Inner projections for two fermions on a ring, with Rydberg-dressed repulsion

Two spin-polarized fermions on a ring have H = ½(p₁² + p₂²) + V, with V = 30/(1 + r⁶) along the chord r, for unit radius. E is the lowest level with total angular momentum 0.

Bounds are rounded outwards (lower ones down, upper ones up). Gaps come from the printed numbers.

Write the state as f(r) times the free state with momenta −1 and 1. On f, H = 1 + K + V, and means ⟨…⟩ have the weight r²(4 − r²)^(1/2) on [0, 2]. Here Krᵏ = ¼k(k + 4) rᵏ − k(k + 1) rᵏ⁻², so Kr² = −6 + 3r² and Kr³ = −12r + (21/4)r³. Its levels are 0, 3, 8, … ⟨Krᵏ⟩ = 0 and ⟨r⟩ = μ = (64/15)/π ≈ 1.358122 give ⟨r²⟩ = 2, ⟨r³⟩ = (16/7)μ, ⟨r⁴⟩ = 5, ⟨r⁵⟩ = (128/21)μ, ⟨r⁶⟩ = 14, ⟨r⁷⟩ = (4096/231)μ, ⟨r⁸⟩ = 42, ⟨r⁹⟩ = (163840/3003)μ, ⟨r¹⁰⟩ = 132, ⟨r¹¹⟩ = (524288/3003)μ and ⟨r¹²⟩ = 429.

Schwarz's inequality gives V ≥ |g⟩⟨g|/⟨g²/V⟩ for any g. Choosing g = (K − ε)f makes this weaker repulsion solvable: it lifts as many of K's levels above ε as the quadratic form G = ⟨fg⟩ + ⟨g²/V⟩ has negative directions. Try f = 1, with Kf = 0 and 1/V = (1 + r⁶)/30:
⟨(1 + r⁶)f²⟩ = ⟨1 + r⁶⟩ = 1 + 14 = 15.
So G = (1/2)ε² − ε, negative from 0 to 2.000. Hence E − 1 ≥ 2.000.

At ε = 2.503, one level must be lifted:
f = 1 − 0.9r² − 2.2r³
g = 2.897 + 26.4r − 0.4473r² − 6.0434r³
⟨fg⟩ ≈ ⟨2.897 + 26.4r − 3.0546r² − 36.1768r³ − 57.67743r⁴ + 6.42312r⁵ + 13.29548r⁶⟩ ≈ −128.740
⟨g²/V⟩ ≈ ⟨0.27975363 + 5.09872r + 23.145611r² − 1.95443r³ − 10.629715r⁴ + 0.18021419r⁵ + 1.4971764r⁶ + 5.09872r⁷ + 23.145611r⁸ − 1.95443r⁹ − 10.629715r¹⁰ + 0.18021419r¹¹ + 1.2174228r¹²⟩ ≈ 128.698.
G ≈ −0.042 < 0, so E − 1 ≥ 2.503. Bazley's projection on 1, 2, 4, 8 and 16 of K's eigenfunctions gives 2.000, 2.430, 2.5262, 2.530924 and 2.530943002.

Building f from the first n of 1, r², r³, …, with Rayleigh–Ritz in the same, encloses E − 1. Gaps are relative to V's shift of this level, about 2.53.
n | lower | upper | gap | time
2 | 2.43 | 2.68 | 9.9% | 10 ms
3 | 2.503 | 2.538 | 1.4% | 10 ms
4 | 2.5269 | 2.5330 | 0.24% | 20 ms
6 | 2.53062 | 2.53102 | 0.016% | 20 ms
8 | 2.530907 | 2.530948 | 0.0016% | 40 ms
12 | 2.53094229 | 2.53094304 | 3.0×10⁻⁵% | 90 ms
16 | 2.530942987 | 2.530943009 | 8.7×10⁻⁷% | 0.14 s
So, with Bazley's lower bound, 3.530943002 ≤ E ≤ 3.530943009.